Rydberg blockade on a king's graph with vacancies (21 atoms), at detuning Δ = 0.5

21 atoms sit on a square grid of spacing 1 (dots are empty):
  1  .  2  .  3
  4  5  6  7  8
  9 10 11 12 13
  . 14 15  . 16
 17 18 19 20 21
A radius of 1.6 blockades 49 pairs. No such pair may be doubly excited. In units of half the Rabi frequency, H = −Σ σˣᵢ − Δk on the allowed configurations, where k counts excited atoms and Δ = 0.5. Bound the lowest energy E₀.

Bounds, including those on Hψ/ψ, ⟨k⟩ and the cliques' levels, are rounded outwards (lower ones down, upper ones up). Widths come from the printed bounds.

Keeping the blockade only inside the cliques {1}, {2}, {3,8}, {4,5,9,10}, {6,7,11,12}, {13}, {14,15,18,19}, {16,20,21}, {17} enlarges the space, which can only lower the energy. Each clique is then a superatom whose drive grows as √size, with lowest level −(0.5 + √(0.25 + 4×4))/2 > −2.266, −(0.5 + √(0.25 + 4×3))/2 = −2, −(0.5 + √(0.25 + 4×2))/2 > −1.687 and −(0.5 + √(0.25 + 4×1))/2 > −1.281, so E₀ ≥ −3×2.266 − 2 − 1.687 − 4×1.281 = −15.609.

Off-diagonal elements are ≤ 0, so E₀ ≥ min Hψ/ψ for any ψ > 0 (Barta). The N(k) configurations with k excitations leave at most F(k) atoms free to be excited. Take ψ = 0.77ᵏ. Then Hψ/ψ (last column) is lowest for an excited set that leaves the most free:
k | N | such a set | its free atoms | F | −k/0.77 − 0.5k − 0.77F ≥
0 | 1 | {} | {1…21} | 21 | −16.17
1 | 21 | {1} | {2,3,6…21} | 18 | −15.66
2 | 161 | {1,2} | {3,8…21} | 15 | −15.15
3 | 582 | {1,2,3} | {9…21} | 13 | −15.41
4 | 1072 | {1,2,3,9} | {11,12,13,15…21} | 10 | −14.9
5 | 1042 | {1,2,3,9,17} | {11,12,13,15,16,19,20,21} | 8 | −15.16
6 | 560 | {1,2,3,9,11,13} | {17…21} | 5 | −14.65
7 | 162 | {1,2,3,9,11,13,17} | {19,20,21} | 3 | −14.91
8 | 22 | {1,2,3,9,11,13,17,19} | {21} | 1 | −15.16
9 | 1 | {1,2,3,9,11,13,17,19,21} | {} | 0 | −16.19
So this ψ gives E₀ ≥ −16.19. From above, ψ = 0.75ᵏ weights the rows by N×0.5625ᵏ ≈ 1, 11.8, 50.9, 104, 107, 58.7, 17.7, 2.89, 0.220, 0.00564. The unrounded weights give ⟨k⟩ ≥ 3.601, so E₀ ≤ −(0.5 + 2/0.75)⟨k⟩ ≤ −11.40.

Now let ψ be any function of k. Barta gives E₀ ≥ −15.01 if every ratio r(k) = ψ(k+1)/ψ(k) has F(k)r(k) ≤ 15.01 − 0.5k − k/r(k−1). Rounding each down:
  r(0) = 15.01/21 → 0.7147
  r(1) = (15.01 − 0.5 − 1/0.7147)/18 → 0.7283
  r(2) = (15.01 − 1 − 2/0.7283)/15 → 0.7509
  r(3) = (15.01 − 1.5 − 3/0.7509)/13 → 0.7319
  r(4) = (15.01 − 2 − 4/0.7319)/10 → 0.7544
  r(5) = (15.01 − 2.5 − 5/0.7544)/8 → 0.7352
  r(6) = (15.01 − 3 − 6/0.7352)/5 → 0.7697
  r(7) = (15.01 − 3.5 − 7/0.7697)/3 → 0.8051
  r(8) = (15.01 − 4 − 8/0.8051)/1 → 1.0733
and finally 15.01 − 4.5 − 9/1.0733 ≈ 2.1 ≥ 0. This is a tridiagonal eigenproblem with squared off-diagonals (k+1)F(k) = 21, 36, 45, 52, 50, 48, 35, 24, 9. Rayleigh's upper bound replaces F(k) by its mean (k+1)N(k+1)/N(k), giving 21, 2²×161/21 ≈ 30.7, 3²×582/161 ≈ 32.5, 4²×1072/582 ≈ 29.5, 5²×1042/1072 ≈ 24.3, 6²×560/1042 ≈ 19.3, 7²×162/560 ≈ 14.2, 8²×22/162 ≈ 8.69, 9²×1/22 ≈ 3.68.

Barta's and Rayleigh's bounds, each optimized separately, with parameters counted after symmetry and widths relative to the 7.9027 that driving provably gains below −4.5:
  ψ(k), from the two tridiagonal eigenvalues (9 parameters): [−15.0053, −11.4921], 44%
  a factor per excited atom (21 parameters, 0.3 s): [−14.0667, −12.3630], 22%
  × a function of k (29 parameters, 0.4 s): [−13.4036, −12.3720], 13%
  × a factor per free atom (46 parameters, 3 s): [−12.6305, −12.3997], 2.9%
  × pair factors at distance 2 in the blockade graph (107 parameters, 11 s): [−12.5084, −12.4009], 1.4%
  eigenvector (all 3624 configurations): [−12.4028, −12.4027]

Elsewhere ψ(k) gives [−4.54, −4.15] at Δ = −4, [−12.82, −9.88] at Δ = 0, [−23.53, −20.13] at Δ = 2 and [−180.46, −180.18] at Δ = 20. For large Δ the ends approach −9Δ − 9/Δ and −9Δ − 3.68/Δ.